The anatomy of a DQG certificate for TeO⁻ at 3.3 Å, (9e, 6o)

The bond is stretched from 1.95 to 3.3 Å. H is the Coulomb Hamiltonian of 9 electrons in the 6 natural orbitals of a ²B₁ CASSCF/def2-SVP (core potential on Te) solution, with 12 inner orbitals (7 a₁, 1 a₂, 2 b₁, 2 b₂) kept full. This finite model is defined by its integrals in double precision, and its lower bounds say nothing about the continuum.

Orbitals (C2v labels; main atomic weights):
1 (b₂): π; O 2p 60%, Te 5p 40%
2 (b₁): Te 5pπ
3 (b₂): π*; Te 5p 59%, O 2p 40%
4 (a₁): σ; O 2p 58%, Te 5p 42%
5 (b₁): O 2pπ
6 (a₁): σ*; Te 5p 57%, O 2p 42%

The determinant Φ with occupations |222210⟩ and unpaired spins up lies at −341.5997 hartree. E is H's lowest doublet eigenvalue, in millihartree (mEh) from there, and −E will be called the correlation energy. Which spin and symmetry blocks of the D, Q and G conditions carry the lower bound, and which squares hold its slack?

Energy bounds are rounded outwards (lower ones down, upper ones up). The gaps and percentages that follow come from the printed numbers, except the channels' shares in Φ and Ψ, which are rounded to add up to 100%.

⟨H⟩ is linear in the one- and two-electron density matrices (the moments), so its minimum under conditions that every state obeys is a lower bound, here certified in interval arithmetic. The minimizing moments are called the optimum. With annihilators a, occupations n = a†a and their total N, ⟨B†B⟩ ≥ 0 for any linear combination B of monomials aa (D), a†a† (Q) or a†a (G). For aaa (T1) or a†aa (T2), the three-electron terms cancel in ⟨B†B + BB†⟩ ≥ 0. T2′ is ⟨B†B + CC†⟩ ≥ 0, where C is of type a†aa and B adds single annihilators to it. The moments are averaged over the doublet (Φ's and Ψ's below, too), and obey the sum rules ⟨S²⟩ = 3/4 and ⟨X(N − 9)⟩ = 0 for X = 1 or a†a. So the 9 electrons form 12 singlet and 24 triplet pairs, and the 3 holes 3/2 and 3/2. The singlet operators are P(p,q) = (a_p↑a_q↓ + a_q↑a_p↓)/√2, P(p,p) = a_p↑a_p↓ and C(p,q) = (a†_p↑a_q↑ + a†_p↓a_q↓)/√2, and the triplets are represented by R(p,q) = a_p↑a_q↑ and M(p,q) = a†_p↑a_q↓. Each condition thus splits into a singlet and a triplet channel, which are matrices with a row for each operator.

Full CI (18 ²B₁ functions) gives a state Ψ with the leading weights |222210⟩ 0.595, |222012⟩ 0.231, |222111⟩ 0.172, |220212⟩ 0.0010, |212121⟩ 0.00036, |202212⟩ 0.00023 and occupations 2.000, 1.999, 1.998, 1.366, 1.001, 0.638. With such a weight, Φ may lie well above the Hartree–Fock determinant, which would make relative gaps look smaller. Another doublet lies only about 4.6 mEh higher, so an optimum may resemble a mixture of states more than Ψ. Ψ proves E ≤ −141.89 and is numerically exact, so a lower bound's gap to that is its own slack. DQG gives E ≥ −153.45 in 0.1 s, a gap of 11.56 mEh, or 8.1% of the correlation energy.

The multipliers found write H − L = Σ w B†B, with L the bound and w ≥ 0 in mEh, up to the sum rules and the spin average. So in Φ the squares add up to −L = 153.45 mEh. These are the largest, with the leading terms of each normalized B (all such details are uncertified).
block | terms of B that annihilate Φ | its other terms | w | ⟨B†B⟩ in Φ | product
G singlet A₁ | 0.51 C(4,6) + 0.40 C(1,3) + 0.36 C(3,1) + … | −0.43 C(5,5) + 0.36 C(2,2) + 0.33 C(6,4) − 0.11 C(1,1) + … | 989 | 0.11 | 109
Q singlet B₁ | 0.78 P†(4,5) − 0.13 P†(2,4) + … | −0.60 P†(5,6) | 74.1 | 0.18 | 13.3
Q singlet A₁ | 0.60 P†(5,5) − 0.38 P†(1,3) + 0.36 P†(1,1) + … | 0.26 P†(6,6) | 198 | 0.066 | 13.1
Q singlet A₁ | 0.49 P†(4,4) + 0.47 P†(1,3) − 0.43 P†(1,1) + … | 0.32 P†(6,6) | 74.3 | 0.10 | 7.43
That is 93% of the sum.

In Ψ they add up to the gap, and the bound would be exact if every B annihilated Ψ. These are the largest there.
block | terms of B that annihilate Φ | its other terms | w | ⟨B†B⟩ in Ψ | product
G singlet A₁ | 0.51 C(4,6) + 0.40 C(1,3) + 0.36 C(3,1) + … | −0.43 C(5,5) + 0.36 C(2,2) + 0.33 C(6,4) − 0.11 C(1,1) + … | 989 | 0.0078 | 7.71
Q triplet A₁ | 1.00 R†(4,6) + … | none above 0.01 | 23.4 | 0.056 | 1.31
G triplet A₁ | 0.85 M(4,4) − 0.43 M(2,5) + 0.16 M(1,3) + … | 0.15 M(5,5) − 0.05 M(5,2) − 0.03 M(6,4) | 18.5 | 0.055 | 1.02
G singlet B₁ | 0.83 C(5,6) + 0.32 C(2,4) − 0.15 C(4,5) + … | −0.41 C(5,4) + 0.14 C(6,5) + … | 15.8 | 0.027 | 0.427
That is 91% of the sum.

Each channel's share of those two sums, over all its squares before rounding, and the bound without it:
channel | rows | in Φ | in Ψ | E ≥ without it | factor on the gap
D singlet | 21 | < 1% | < 1% | −153.45 | ×1.00
D triplet | 15 | < 1% | < 1% | −153.45 | ×1.00
Q singlet | 21 | 26% | 8% | −248.3 | ×9.21
Q triplet | 15 | < 1% | 12% | −156.67 | ×1.28
G singlet | 36 | 74% | 71% | −361 | ×19.0
G triplet | 36 | < 1% | 9% | −154.04 | ×1.05

Without the G singlet, the optimum violates G, for example on orbitals 4 [σ], 5 [O 2pπ] and 6 [σ*]. Take B₁ = n₅↓, B₂ = a†₆↓a₄↓ and B₃ = a†₄↑a₆↑.
rounded mean of | Ψ | optimum
B₁†B₁ = n₅↓ | 0.500 | 0.738
B₂†B₂ = n₄↓(1−n₆↓) = n₄↓ − n₄↓n₆↓ | 0.624 | 0.583
B₃†B₃ = (1−n₄↑)n₆↑ = n₆↑ − n₄↑n₆↑ | 0.260 | 0.403
B₁†B₂ = n₅↓a†₆↓a₄↓ | −0.106 | 0.126
B₁†B₃ = n₅↓a†₄↑a₆↑ | 0.106 | 0.129
B₂†B₃ = a†₄↓a₆↓a†₄↑a₆↑ = a†₄↑a†₄↓a₆↓a₆↑ | −0.371 | −0.469
For B = B₁ − 3B₂ − 4B₃, the last column gives ⟨B†B⟩ = 0.738 + 9×0.583 + 16×0.403 − 6×0.126 − 8×0.129 − 24×0.469 = −0.611, against 1.160 in Ψ.

Without the Q singlet, the optimum violates Q, for example on orbitals 4 [σ] and 6 [σ*]. Take B₁ = a†₆↑a†₆↓ and B₂ = a†₄↑a†₄↓.
rounded mean of | Ψ | optimum
B₁†B₁ = (1−n₆↑)(1−n₆↓) = 1 − n₆↑ − n₆↓ + n₆↑n₆↓ | 0.595 | 0.071
B₂†B₂ = (1−n₄↑)(1−n₄↓) = 1 − n₄↑ − n₄↓ + n₄↑n₄↓ | 0.231 | 0.028
B₁†B₂ = a₆↓a₆↑a†₄↑a†₄↓ = a†₄↑a†₄↓a₆↓a₆↑ | −0.371 | −0.266
For B = B₁ + B₂, the last column gives ⟨B†B⟩ = 0.071 + 0.028 − 2×0.266 = −0.433, against 0.084 in Ψ.

Without the Q triplet, the optimum violates Q, for example on orbitals 4 [σ] and 6 [σ*]. For B = a†₄↑a†₆↑, B†B = (1−n₄↑)(1−n₆↑) = 1 − n₄↑ − n₆↑ + n₄↑n₆↑ has the mean 0.057 in Ψ, but −0.029 in that optimum.

Without the G triplet, the optimum violates G, for example on orbital 4 [σ]. For B = a†₄↑a₄↓, B†B = (1−n₄↑)n₄↓ = n₄↓ − n₄↑n₄↓ has the mean 0.086 in Ψ, but −0.023 in that optimum.

Dropping a single symmetry block of G gives these lower bounds, and factors on the gap.
symmetry | rows | singlet | triplet
A₁ | 12 | −361 (×19.0) | −154.04 (×1.05)
A₂ | 8 | −153.45 (×1.00) | −153.45 (×1.00)
B₁ | 8 | −154.04 (×1.05) | −153.45 (×1.00)
B₂ | 8 | −153.49 (×1.00) | −153.45 (×1.00)

Adding three-index channels to DQG, one at a time:
added | rows | E ≥ | gap closed | seconds
T1 doublet | 70 | −152.73 | 6.2% | 0.2
T1 quartet | 20 | −153.45 | 0% | 0.1
T2′ doublet | 222 | −149.25 | 36% | 0.5
T2′ quartet | 90 | −152.57 | 7.6% | 0.2
all four | 402 | −149.25 | 36% | 0.5